The magnetization curve of a spin-(½, 1) Heisenberg strip with two sites and one pentagon per cell

Each cell n ∈ ℤ has spins aₙ and bₙ of lengths ½ and 1 (ħ = 1), and

H = H₀ − h Sᶻ_total, with H₀ = Σₙ [aₙ·bₙ + aₙ·aₙ₊₁ + bₙ·bₙ₊₂].

Bound M, the ground state's Sᶻ per cell, for h ≥ 0.

Bounds on energies, M and h are rounded outwards (lower ones down, upper ones up). Widths come from the printed bounds.

Let e(h) be the ground-state energy per cell. At h = 3.6, the translates of

K = 0.25 a₂·b₂ + 0.75 a₃·b₃ + a₂·a₃ + b₁·b₃ − 1.25 aᶻ₂ − 2.35 aᶻ₃ − 1.5 bᶻ₁ − 0.1 bᶻ₂ − 2 bᶻ₃

add up to H. The lowest sectors of K begin at −3.867 for total Sᶻ = 0 (26 states), −4.2795 for 1 (22), −4.2786 for 2 (13) and −4.190 for 3 (5). So e(3.6) ≥ −4.280.

Below, L ≤ e comes in the same way from clusters of up to nine spins, with optimized weights. These are separate certificates, which are not printed, and L(3.6) = −4.024 improves on the bound from K. A matrix-product state with ⟨H₀⟩ ≤ ε and magnetization m (both rounded safely) gives e ≤ U = ε − hm, rounded up. Reversing all spins shows that M ≥ 0 for h > 0. A ground state at h is a trial state at h′, so (h′ − h)M ≤ U(h) − L(h′), and the best h′ on each side gives the last column. A cluster certificate proves M = 1.5 for h > 4.687.

h | ε | m | U | L | proved M
0 | −2.0655 | 0 | −2.0655 | −2.291 | within ±0.34
0.4 | −2.0466 | 0.0912 | −2.083 | −2.313 | 0 to 0.44
0.8 | −1.9831 | 0.197 | −2.1407 | −2.373 | 0 to 0.54
1.2 | −1.8758 | 0.3042 | −2.2408 | −2.468 | 0 to 0.65
1.6 | −1.7062 | 0.4248 | −2.3858 | −2.602 | 0.06 to 0.78
2 | −1.4515 | 0.566 | −2.5835 | −2.78 | 0.17 to 0.88
2.4 | −1.1359 | 0.7096 | −2.8389 | −3.012 | 0.30 to 0.99
2.8 | −0.7914 | 0.8422 | −3.1495 | −3.315 | 0.46 to 1.10
3.2 | −0.4155 | 0.9676 | −3.5118 | −3.635 | 0.62 to 1.20
3.6 | −0.0087 | 1.0873 | −3.9229 | −4.024 | 0.75 to 1.28
4 | 0.42 | 1.2002 | −4.3808 | −4.486 | 0.93 to 1.34
4.4 | 0.9188 | 1.3188 | −4.8839 | −4.949 | 1.07 to 1.42
4.8 | 1.75 | 1.5 | −5.45 | −5.45 | 1.5

The trial magnetization rises at every step of this grid until it saturates.

At h = 2.4, the rows 1.2 and 3.6 give (−2.468 + 2.8389)/1.2 ≤ M ≤ (−2.8389 + 4.024)/1.2. That interval depends on the cluster (a run of sites in the order a₁, b₁, a₂, …) as follows. The row b₁…b₃ beats the −4.280 of K on the same cluster, because K has simple weights in place of the optimal ones.

best of up to three clusters of each length, by the sum of both L | L(1.2) | L(3.6) | M(2.4) | width, as a part of saturation | time
b₁…b₃ | −3.017 | −4.238 | 0 to 1.17 | 78% | 0.1 s
a₁…b₃ | −2.792 | −4.197 | 0.03 to 1.14 | 74% | 0.2 s
b₁…b₄ | −2.768 | −4.197 | 0.05 to 1.14 | 73% | 0.4 s
a₁…b₄ | −2.734 | −4.194 | 0.08 to 1.13 | 70% | 0.6 s
first table (up to 9 spins) | −2.468 | −4.024 | 0.30 to 0.99 | 46% | 3 s

The rounded table can't prove an exactly flat plateau, but it limits how wide one can be. A state of magnetization M has ⟨H₀⟩ ≥ L + hM for every row of the first table. To be a ground state it must lie at or below every trial energy, which is possible only between the fields listed here for chosen values of M.

M | ⟨H₀⟩ ≥ | lowest h | highest h
0 | −2.291 | 0 | (−1.8758 + 2.291)/0.3042 ≤ 1.37
1/2 | −1.78 | (−1.78 + 1.9831)/(0.5 − 0.197) ≥ 0.67 | (−0.7914 + 1.78)/(0.8422 − 0.5) ≤ 2.89
1 | −0.424 | (−0.424 + 1.1359)/(1 − 0.7096) ≥ 2.45 | (0.9188 + 0.424)/(1.3188 − 1) ≤ 4.22